Ground-state bootstrap of a circuit of five Josephson junctions on three islands

Superconducting islands 1, 2 and 3 and the ground, 0, are joined by the junctions 1–0, 1–2 (flux phase π), 2–0, 2–3 and 3–0 (area 2). A junction of the default area, 1, has capacitance C and Josephson energy 10, in units of e²/2C. A further capacitance 0.5C joins each of 1–2 and 2–3. H = 4nᵀc⁻¹n + V, where c is the capacitance matrix in units of C, nⱼ = −i ∂/∂φⱼ counts Cooper pairs, with no cut-off, and
  V = −10 cos φ₁ − 10 cos φ₂ − 20 cos φ₃ + 10 cos(φ₁ − φ₂) − 10 cos(φ₂ − φ₃).
Bound the ground energy E₀ on both sides.

Bounds, including derived ones, are rounded outwards (lower ones down, upper ones up). Gaps and growth factors come from the printed numbers.

Here c = [2.5, −1.5, 0; −1.5, 4, −1.5; 0, −1.5, 3.5], so the charging energy is (94n₁² + 84n₁n₂ + 36n₁n₃ + 70n₂² + 60n₂n₃ + 62n₃²)/43. The ground state is invariant under (φ₁, φ₂, φ₃) → (−φ₁, −φ₂, −φ₃). For an angle θ, write i[H, θ] = 2κm with [θ, m] = i, and V′ = i[m, V]. The stationarity of m sin tθ is the recursion 2κt⟨m cos tθ m⟩ = ⟨V′ sin tθ⟩ − ½κt³⟨cos tθ⟩. For instance, at t = 1:
  θ = φ₁: κ = 94/43, m = (47n₁ + 21n₂ + 9n₃)/47, V′ = (470 sin φ₁ + 210 sin φ₂ + 180 sin φ₃ − 260 sin(φ₁ − φ₂) + 120 sin(φ₂ − φ₃))/47
    ⟨m cos θ m⟩ = (10105 − 2209⟨cos φ₁⟩ − 5590⟨cos φ₂⟩ − 10105⟨cos 2φ₁⟩ − 4515⟨cos(φ₁ + φ₂)⟩ − 3870⟨cos(φ₁ + φ₃)⟩ + 3870⟨cos(φ₁ − φ₃)⟩ + 4515⟨cos(φ₁ − φ₂)⟩ + 5590⟨cos(2φ₁ − φ₂)⟩ − 2580⟨cos(φ₁ + φ₂ − φ₃)⟩ + 2580⟨cos(φ₁ − φ₂ + φ₃)⟩)/8836
  θ = φ₁ − φ₂: κ = 80/43, m = 0.65n₁ − 0.35n₂ − 0.15n₃, V′ = 6.5 sin φ₁ − 3.5 sin φ₂ − 3 sin φ₃ − 10 sin(φ₁ − φ₂) − 2 sin(φ₂ − φ₃)
    ⟨m cos θ m⟩ = (−860 + 301⟨cos φ₁⟩ + 559⟨cos φ₂⟩ + 172⟨cos(φ₁ − φ₃)⟩ − 160⟨cos(φ₁ − φ₂)⟩ − 559⟨cos(2φ₁ − φ₂)⟩ + 258⟨cos(φ₁ − φ₂ + φ₃)⟩ − 258⟨cos(φ₁ − φ₂ − φ₃)⟩ − 301⟨cos(φ₁ − 2φ₂)⟩ + 860⟨cos(2φ₁ − 2φ₂)⟩ − 172⟨cos(φ₁ − 2φ₂ + φ₃)⟩)/640

For a real periodic F, H is the local energy ε = (H exp F)/exp F plus a positive form in the operators ∂ⱼ − ∂ⱼF. Take
  F = 1.1 cos φ₁ + 1.3 cos φ₂ + 2.2 cos φ₃ − 1.1 cos(φ₁ − φ₂) + 1.3 cos(φ₂ − φ₃)
  ∂₁F = −1.1 sin φ₁ + 1.1 sin(φ₁ − φ₂)
  ∂₂F = −1.3 sin φ₂ − 1.1 sin(φ₁ − φ₂) − 1.3 sin(φ₂ − φ₃)
  ∂₃F = −2.2 sin φ₃ + 1.3 sin(φ₂ − φ₃)
  ε = (−37530 − 28656 cos φ₁ − 36760 cos φ₂ − 79120 cos φ₃ + 5687 cos 2φ₁ + 6006 cos(φ₁ + φ₂) + 4356 cos(φ₁ + φ₃) − 2068 cos(φ₁ − φ₃) + 28194 cos(φ₁ − φ₂) + 5915 cos 2φ₂ + 8580 cos(φ₂ + φ₃) − 42220 cos(φ₂ − φ₃) + 15004 cos 2φ₃ − 6292 cos(2φ₁ − φ₂) + 3432 cos(φ₁ + φ₂ − φ₃) − 528 cos(φ₁ − φ₂ + φ₃) − 2904 cos(φ₁ − φ₂ − φ₃) − 4004 cos(φ₁ − 2φ₂) + 6760 cos(2φ₂ − φ₃) + 9152 cos(φ₂ − 2φ₃) + 4840 cos(2φ₁ − 2φ₂) − 2288 cos(φ₁ − 2φ₂ + φ₃) + 6084 cos(2φ₂ − 2φ₃))/4300
A sum of squares proves ε ≥ −35.3, so E₀ ≥ −35.3.

At level L, an operator O combines products of up to L of V's exponentials, and of up to L − 1 with one nⱼ. Every state has ⟨O†O⟩ ≥ 0, and the ground state is stationary and has ⟨O†[H, O]⟩ ≥ 0 too. The least and greatest ⟨H⟩ that they allow bound E₀, by exactly checked semidefinite duals. The gap is from the lower bound to the best trial energy, relative to the zero-point energy, E₀ − min V ≈ 9.07.

L | operators | lower, from ⟨O†O⟩ alone | lower | upper | gap | seconds
1 | 14 | −35.26 | −34.82 | none | 0.10 | 0.07
2 | 78 | −33.977 | −33.9183 | −32.56 | 8.6×10⁻⁴ | 14

Trial states give E₀ ≤ −32.45 (a product state) and E₀ ≤ −33.9105 (all |nⱼ| ≤ 9). With constraints left out at level 2:

restriction | lower | distance from the best trial energy grows by
no new operator uses φ₂ | −33.926 | ×2.0
no new operator uses φ₂ − φ₃ | −33.924 | ×1.7
no new operator uses φ₃ | −33.928 | ×2.2

The constraints bound other means too. The last two columns are uncertified.

mean of | certified at level 2, with ⟨H⟩ ≤ the trial energy | an optimum of ⟨O†O⟩ ≥ 0 at level 1 | product state
cos φ₁ | [0.084, 0.173] | 0.23 | 0.34
cos(φ₁ − φ₂) | [−0.282, −0.194] | −0.28 | −0.0021
cos φ₂ | [0.7803, 0.7900] | 0.75 | 0.80
cos(φ₂ − φ₃) | [0.8363, 0.8412] | 0.82 | 0.78

O = −0.8 sin φ₁ + 0.2 sin φ₂ + 0.4 sin φ₃ − sin(φ₁ − φ₂) + 0.5 sin(φ₂ − φ₃) has zero mean, ⟨O[H, O]⟩ ≤ 2.16 and ⟨O²⟩ ≥ 2.631, so E₁ − E₀ ≤ 0.821 (diagonalization gives 0.700). With a flux phase of π on junction 2–3 instead, level 2 and a trial state put E₀ in [−30.8631, −30.8596], higher by at least 3.04. The harmonic approximation min V + ½Σω, with min V ≈ −42.976 and ω ≈ 4.33, 7.01, 8.38, gives −33.116, which is provably too high.